Conditions for an energy difference from 2-RDM bounds: 6 electrons in 6 orbitals of Cu(CN)₂(OH)₂⁻ with its Cu–C4 bond stretched to 2.40 Å

Cu(CN)₂(OH)₂⁻, tetrahedral at the metal, with its Cu–C4 bond stretched from 1.83 to 2.40 Å. Bond lengths in Å: C4–N5 1.17. We keep 6 electrons in 6 localized RHF/6-31G orbitals, and freeze the other 68. Filled in the mean field: 1 = σ(Cu–C4), 2 = πz(C4–N5), 3 = π(C4–N5). Empty: 4 = d(Cu), 5 = πz*(C4–N5), 6 = π*(C4–N5).

H = Σ h_pq E_pq + ½ Σ (pq|rs)(E_pq E_rs − δ_qr E_ps), where E_pq = a_p†a_q + b_p†b_q, and a and b annihilate up and down electrons. Our bounds are for this finite model, defined by these rounded integrals, with h_pq = h_qp, (pq|rs) = (qp|rs) = (rs|pq) and all others zero. All energies are in millihartree.
h11 = −2352, h22 = −2438, h33 = −2438, h44 = −1318, h55 = −2159, h66 = −2159, h13 = 1, h14 = 311, h25 = −65, h34 = −3, h36 = −66, h46 = −3
(11|11) = 553, (11|22) = 357, (11|33) = 356, (11|44) = 348, (11|55) = 411, (11|66) = 412, (22|22) = 512, (22|33) = 471, (22|44) = 195, (22|55) = 517, (22|66) = 479, (33|33) = 513, (33|44) = 195, (33|55) = 479, (33|66) = 517, (44|44) = 660, (44|55) = 215, (44|66) = 215, (55|55) = 550, (55|66) = 507, (66|66) = 550
(12|12) = 25, (13|13) = 25, (14|14) = 81, (15|15) = 46, (16|16) = 46, (23|23) = 21, (24|24) = 3, (25|25) = 157, (26|26) = 15, (34|34) = 3, (35|35) = 15, (36|36) = 157, (45|45) = 6, (46|46) = 6, (56|56) = 22
(11|14) = −70, (11|25) = 111, (11|36) = 111, (11|46) = 1, (22|14) = −64, (22|25) = −46, (22|34) = 1, (22|36) = −40, (22|46) = 1, (33|14) = −64, (33|25) = −41, (33|34) = 1, (33|36) = −46, (33|46) = 1, (44|14) = 124, (44|16) = 1, (44|25) = 42, (44|34) = −1, (44|36) = 42, (44|46) = 2, (55|14) = −79, (55|25) = −17, (55|34) = 1, (55|36) = −17, (55|46) = 1, (66|13) = 1, (66|14) = −79, (66|25) = −16, (66|34) = 1, (66|36) = −16, (66|46) = 1
(12|15) = 33, (12|24) = −8, (12|45) = −12, (13|16) = 33, (13|34) = −8, (13|46) = −12, (14|25) = −27, (14|34) = −1, (14|36) = −27, (15|24) = −11, (15|45) = −16, (16|34) = −11, (16|36) = 1, (16|46) = −16, (23|26) = −3, (23|35) = −3, (23|56) = 19, (24|45) = 4, (25|36) = 126, (26|35) = 15, (34|46) = 4

Let Δ be the energy of the lowest triplet with 6 electrons less that of the lowest singlet with 6, which is a spin gap within these orbitals. The difference of two lower bounds only estimates Δ. A rigorous window takes each lower bound against the other state's upper bound, so its width is the sum of the two gaps. Which conditions narrow it? The variational 2-RDM (two-electron reduced density matrix) lower bound, or bootstrap, is a semidefinite program. Its unknowns are the one- and two-body moments (expectation values), and it minimizes ⟨H⟩ under conditions that the true state meets. The moments that it finds, the minimizer, need not be those of any state. They can be taken real, and averaged over spin rotations and the changes of orbitals' signs that leave H unchanged. For an open shell, averaging over rotations makes the program smaller but the bound weaker. We start with the sum rules ⟨N⟩ = 6, ⟨E_pq N⟩ = 6⟨E_pq⟩ and ⟨S²⟩ = 0 for the singlet, or ⟨N⟩ = 6, ⟨E_pq N⟩ = 6⟨E_pq⟩ and ⟨S²⟩ = 2 for the triplet, and with ⟨O†O⟩ ≥ 0 for every O that removes two electrons (the P condition), adds two (Q) or moves one (G). At each step we try further conditions, going on to larger ones, up to a limit, if none gains much. We shortlist them by their results, and from that list keep for both states the cheapest that narrows the window at least three quarters as much as the best. Where a cost differs between the states we give the larger.

For orbital 1, say, α1 = a1†a1, β1 = b1†b1, α1′ = 1 − α1, n1 = E11, m1 = 2 − n1, q1 = n1 − 1, S1 is its spin, and z1, s1 and d1 project on zero, single and double occupation. Numbers are computed in floating point unless they are called proved. Proved bounds are rounded outwards. Unproved energies and gains can be off by 1 in their last digit, as we round them so that they add up. Working uses the printed numbers, an expectation value given without working uses the unrounded moments, and a 0 may be a small number rounded.

The upper bounds come from trial states. Their main configurations are given as the number of electrons in each orbital, with their weights rounded down.
With 6 electrons, the lowest singlet eigenvector is at −8385.963, with 222000 88.9%, 211011 2.3%, 202020 1.8%, 220002 1.8%, 122100 1.6%, 022200 1.3%.
With 6 electrons, the lowest triplet eigenvector is at −8254.155, with 122100 85.5%, 112110 2.5%, 121101 2.5%, 111111 2.2%, 102120 2.1%, 120102 2.1%.
They put Δ at 131.808.

Step 1. P, Q and G leave gaps of 13.212 and 74.511. So the difference of the two lower bounds has an error of −61.299, and the window on Δ has width 87.723.

We look at the singlet. We show a few of the moments, rounded, in units of 10⁻³. We mostly pick ones that differ a lot from the trial state's, or that a test below depends on.
moment | meaning | trial state | minimizer
d4 | d(Cu) doubly occupied | 15 | 21
n4 | electrons in d(Cu) | 60 | 110
m1m3 | holes in σ(Cu–C4) times holes in π(C4–N5) | 11 | 91
m1n4 | holes in σ(Cu–C4) times electrons in d(Cu) | 90 | 150
m1n6 | holes in σ(Cu–C4) times electrons in π*(C4–N5) | 15 | 93
E41 | an electron from σ(Cu–C4) to d(Cu) | 161 | 154
E52E63 | electrons from πz(C4–N5) to πz*(C4–N5) and from π(C4–N5) to π*(C4–N5) | −290 | −345
Against the trial state, the minimizer changes the terms of H that move no electrons by +19.85. Among the others, it saves most on moving two electrons from πz(C4–N5) and π(C4–N5) to πz*(C4–N5) and π*(C4–N5) (−13.39), then an electron from σ(Cu–C4) to d(Cu) (−6.82), then a pair from σ(Cu–C4) to π*(C4–N5) (−5.14).
With K = n4 + n5 + n6 electrons excited, ⟨K(K − 1)⟩/⟨K⟩ would be 1 for double excitations alone. It is 1.10 in the trial state and 2.10 in the minimizer, whose excitations come in larger bunches.

To find the numbered tests, we scan thousands of simple inequalities at the minimizer, and pick a few that it breaks, favouring short ones with a large estimated gain.

(1) X = α4 + β4 − α1′ takes integer values, so X(X − 1) ≥ 0.
⟨½X(X − 1)⟩ = ⟨α1′ − α1′α4 − α1′β4 + α4β4⟩ = 47 − 45 − 30 + 21 = −7, which is impossible. The trial state gives 1.7. Mixing in 7/8.7 ≈ 80% of the trial state would repair it, so alone it can close at most that much of the gap.

We look at the triplet.
moment | meaning | trial state | minimizer
q1 | excess electrons in σ(Cu–C4) | 18 | 746
s1 | σ(Cu–C4) singly occupied | 978 | 190
q1q4 | excess electrons in σ(Cu–C4) times excess electrons in d(Cu) | −21 | −681
S3·S5 | spin correlation of π(C4–N5) and πz*(C4–N5) | 5 | 47
E52E63 | electrons from πz(C4–N5) to πz*(C4–N5) and from π(C4–N5) to π*(C4–N5) | −263 | −332
Against the trial state, the minimizer changes the terms of H that move no electrons by −39.32. Among the others, it saves most on moving two electrons from πz(C4–N5) and π(C4–N5) to πz*(C4–N5) and π*(C4–N5) (−18.37), then an electron from σ(Cu–C4) to d(Cu) (−17.25), then a pair from π(C4–N5) to π*(C4–N5) (−12.07).

(2) The spin of π(C4–N5) can couple to πz*(C4–N5) only while that holds one electron, and S3·S5 is −¾ in a singlet and ¼ in a triplet. So S3·S5 ≤ ¼ s5.
⟨¼ s5 − S3·S5⟩ = ¼(90) − 47 = −24.5, which is impossible. The trial state gives 9.6. So alone it can close at most 24.5/34.1 ≈ 72% of the gap.

(3) X = q1 + q4, the electrons in σ(Cu–C4) and d(Cu) less 2, takes integer values, so X² ≥ X.
⟨X⟩ = ⟨q1 + q4⟩ = 746 + (−575) = 171
⟨X²⟩ = ⟨2 − s1 − s4 + 2 q1q4⟩ = 2000 − 190 − 390 + 2(−681) = 58
⟨½X(X − 1)⟩ = ½(58) − ½(171) = −56.5, which is impossible. The trial state gives 0.1.

Erdahl's T1 condition is ⟨O†O + OO†⟩ ≥ 0 for any sum O of products of three annihilators. The three-body terms cancel. T2 is like T1, but for products of a creator followed by two annihilators. T2′ extends T2 by letting each of its two squares add its own single annihilators, on any of the same orbitals, to O. Braces limit O to some orbitals. Three sets in braces give the orbitals for each of O's three factors. We can ask that a few orbitals have a positive reduced density matrix, with only the electron numbers and spins that the other orbitals can complete. Its higher moments are new unknowns, shared with any other condition on those orbitals.
A condition's cost is its number of Lagrange multipliers: one for an equation or inequality, and r(r + 1)/2 for each spin block with r rows, which makes 2034 for P, Q and G. Its gain is the rise in the bound when we add it and solve again.
To search for good orbitals for a type of condition, we estimate the gains of many choices for one state, solve with up to three of the most promising, and list the best for that state. Other candidates may just take the orbitals of a numbered test. In all we solve with 20 conditions, and list 11.
condition | cost | singlet's gain | triplet's gain | error | width
(1) alone | 1 | 0.903 | 5.581 | −56.621 | 81.239
(2) alone | 1 | 0.050 | 2.116 | −59.233 | 85.557
density matrix of {3,5} | 15 | 0.050 | 2.116 | −59.233 | 85.557
density matrix of {1,4} | 15 | 1.663 | 6.274 | −56.688 | 79.786
(3) for every choice of orbitals | 15 | 0.131 | 4.341 | −57.089 | 83.251
(1) for every choice of orbitals | 30 | 0.928 | 6.229 | −55.998 | 80.566
T2 on {4}†{2,3}{5,6} | 46 | 0.871 | 8.236 | −53.934 | 78.616
T2′ on {2,6} | 81 | 0.032 | 1.733 | −59.598 | 85.958
T2 on {2,3,5,6}†{4}{1,4} | 88 | 1.632 | 4.968 | −57.963 | 81.123
density matrix of {1,4,6} | 105 | 2.849 | 10.808 | −53.340 | 74.066
T1 on {1,3,4,6} | 220 | 4.365 | 17.207 | −48.457 | 66.151
We keep T1 on {1,3,4,6}, and the gaps become 8.847 and 57.304.

Step 2. The triplet has the larger gap. The unit is now 10⁻⁴.
moment | meaning | trial state | minimizer
s1 | σ(Cu–C4) singly occupied | 9780 | 2105
s4 | d(Cu) singly occupied | 9784 | 2350
m2n5 | holes in πz(C4–N5) times electrons in πz*(C4–N5) | 1646 | 3245
S2·S6 | spin correlation of πz(C4–N5) and π*(C4–N5) | 55 | 545
E52² | a pair from πz(C4–N5) to πz*(C4–N5) | −3034 | −4259

The negative eigenvalues of the whole T1 matrix, over spin orbitals, add up to −5943 in those units, with most weight on products of the orbitals 125 (13%), 245 (13%), 256 (10%) and 235 (8%). Those of T2 add up to −24126, led by 2†15 (4%), 5†24 (3%), 4†25 (3%) and 5†35 (3%).

(4) This tests the spins and occupations of πz(C4–N5), d(Cu) and πz*(C4–N5) with the T1 operators u = a2b4a5, v = a2a4b5 and w = b2a4a5, writing (u,v) for ⟨u†v + vu†⟩.
(u,u) = ⟨α2β4α5 + α2′β4′α5′⟩ = ⟨α2′ − α2′β4 − α2′α5 + β4α5⟩ = 1149 − 788 − 786 + 424 = −1, which is already impossible
(v,v) = ⟨α2α4β5 + α2′α4′β5′⟩ = ⟨α2′ − α2′α4 − α2′β5 + α4β5⟩ = 1149 − 430 − 836 + 424 = 307
(w,w) = ⟨β2α4α5 + β2′α4′α5′⟩ = ⟨β2′ − β2′α4 − β2′α5 + α4α5⟩ = 1149 − 788 − 836 + 740 = 265
(u,v) = ⟨−a4†b5†b4a5⟩ = 316
(u,w) = ⟨−a2†b4†b2a4⟩ = 358
(v,w) = ⟨−a2†b5†b2a5⟩ = 50
For O = 2u − v − w, (O,O) = 4(−1) + 307 + 265 − 4(316) − 4(358) + 2(50) = −2028, which is impossible. The trial state gives 555. So alone it can close at most 2028/2583 ≈ 79% of the gap.

(5) The spin of π*(C4–N5) can couple to πz(C4–N5) only while that holds one electron. So S2·S6 ≤ ¼ s2.
⟨¼ s2 − S2·S6⟩ = ¼(1187) − 545 ≈ −248, which is impossible. The trial state gives 96. So alone it can close at most 248/344 ≈ 72% of the gap.

We solve with 27 conditions, and list 10. From a long list like this one we also drop some at random, but never the best of all for that state.
condition | cost | singlet's gain | triplet's gain | error | width
(4) alone | 1 | 0.000 | 3.141 | −45.316 | 63.010
(5) alone | 1 | 0.000 | 2.043 | −46.414 | 64.108
density matrix of {2,6} | 15 | 0.000 | 2.043 | −46.414 | 64.108
T1 on {2,4,5} | 37 | 0.000 | 3.180 | −45.277 | 62.971
T2′ on {2,6} | 81 | 0.000 | 1.836 | −46.621 | 64.315
T1 on {1,2,4,5} | 220 | 3.013 | 10.067 | −41.403 | 53.071
T2′ on {1,2,5} | 606 | 0.722 | 5.218 | −43.961 | 60.211
T1 on {1,2,4,5,6} | 875 | 3.298 | 10.514 | −41.241 | 52.339
density matrices of {1,2,4,5} and {1,2,5,6} | 1720 | 4.116 | 14.904 | −37.669 | 47.131
all of T1 | 2695 | 5.021 | 14.171 | −39.307 | 46.959
We keep the density matrices of {1,2,4,5} and {1,2,5,6}, and the gaps become 4.731 and 42.400.

Step 3. The triplet has the larger gap. The unit is now 10⁻³.
moment | meaning | trial state | minimizer
s1 | σ(Cu–C4) singly occupied | 978 | 194
s4 | d(Cu) singly occupied | 978 | 213
z3 | π(C4–N5) empty | 26 | 21
S3·S5 | spin correlation of π(C4–N5) and πz*(C4–N5) | 5 | 55
E41² | a pair from σ(Cu–C4) to d(Cu) | −13 | −186

(6) The spin of πz*(C4–N5) can couple to π(C4–N5) only while that holds one electron. So S3·S5 ≤ ¼ s3.
⟨¼ s3 − S3·S5⟩ = ¼(198) − 55 = −5.5, which is impossible. The trial state gives 9.6. So alone it can close at most 5.5/15.1 ≈ 36% of the gap.

Doublet or quartet limits O to that spin.
We solve with 9 conditions, and list 6.
condition | cost | singlet's gain | triplet's gain | error | width
(6) alone | 1 | 0.000 | 0.200 | −37.469 | 46.931
density matrix of {3,5} | 15 | 0.000 | 0.346 | −37.323 | 46.785
density matrices of {1,3,5}, {2,3,5}, {3,4,5} and {3,5,6} | 420 | 0.076 | 2.311 | −35.434 | 44.744
density matrix of {1,2,3,5} | 860 | 0.180 | 34.549 | −3.300 | 12.402
T1 on {1,2,3,5,6} | 875 | 0.650 | 1.275 | −37.044 | 45.206
doublet T1 | 2485 | 1.254 | 2.157 | −36.766 | 43.720
We keep the density matrix of {1,2,3,5}, and the gaps become 4.551 and 7.851.

Step 4. The triplet has the larger gap. The unit is now 10⁻⁴.
moment | meaning | trial state | minimizer
q1 | excess electrons in σ(Cu–C4) | 175 | 1255
s1 | σ(Cu–C4) singly occupied | 9780 | 8653
m2n6 | holes in πz(C4–N5) times electrons in π*(C4–N5) | 408 | 742
E23E65 | electrons from π(C4–N5) to πz(C4–N5) and from πz*(C4–N5) to π*(C4–N5) | −1128 | −1373
E52E63 | electrons from πz(C4–N5) to πz*(C4–N5) and from π(C4–N5) to π*(C4–N5) | −2630 | −3032

(7) This tests the amplitude for moving two electrons from π(C4–N5) and πz*(C4–N5) to πz(C4–N5) and π*(C4–N5) with the T1 operators u = a2b2a6, v = a2b3a5 and w = b2a3a5.
(u,u) = ⟨α2β2α6 + α2′β2′α6′⟩ = ⟨α6 + α2′β2′ − α2′α6 − β2′α6⟩ = 645 + 268 − 133 − 238 = 542
(v,v) = ⟨α2β3α5 + α2′β3′α5′⟩ = ⟨α5 + α2′β3′ − α2′α5 − β3′α5⟩ = 620 + 200 − 473 − 155 = 192
(w,w) = ⟨β2α3α5 + β2′α3′α5′⟩ = ⟨α5 + β2′α3′ − β2′α5 − α3′α5⟩ = 620 + 200 − 392 − 120 = 308
(u,v) = ⟨a6†b2†b3a5⟩ = −271
(u,w) = ⟨−a2†a6†a5a3⟩ = 415
(v,w) = ⟨−a2†b3†b2a3⟩ = −59
For O = u + v − w, (O,O) = 542 + 192 + 308 + 2(−271) − 2(415) − 2(−59) = −212, which is impossible. The trial state gives 8.3.

We solve with 9 conditions, and list 6.
condition | cost | singlet's gain | triplet's gain | error | width
doublet T1 on {2,3}{2,3}{3,5,6} | 55 | 0.146 | 0.778 | −2.668 | 11.478
T1 on {2,3,5,6} | 220 | 0.286 | 0.830 | −2.756 | 11.286
density matrix of {1,3,4,6} | 860 | 1.111 | 2.025 | −2.386 | 9.266
density matrix of {2,3,5,6} | 860 | 1.670 | 3.330 | −1.640 | 7.402
all of T1 | 2695 | 1.208 | 1.309 | −3.199 | 9.885
T2′ on {2,3,5,6} | 2928 | 0.396 | 0.435 | −3.261 | 11.571
We keep the density matrix of {2,3,5,6}, and the gaps become 2.881 and 4.521.

For comparison, P, Q and G would leave 3.826 and 43.133 with all of T1 at a cost of 2695, or 1.038 and 44.736 with all of T2′ at a cost of 30201.

For the member of the multiplet with Sz = S, which S₊ annihilates, instead of the average over rotations, P, Q and G alone would cost 5772 and leave an energy gap of 8.101 for the triplet.

For the conditions that we kept, the Lagrange multipliers write H as a constant plus terms with nonnegative expectation values (a sum-of-squares certificate, too long to print). Rounding them and the trial states, checking in exact arithmetic and rounding the result outwards proves −8388.845 ≤ E(singlet) ≤ −8385.963 and −8258.677 ≤ E(triplet) ≤ −8254.155.
So 127.286 ≤ Δ ≤ 134.690.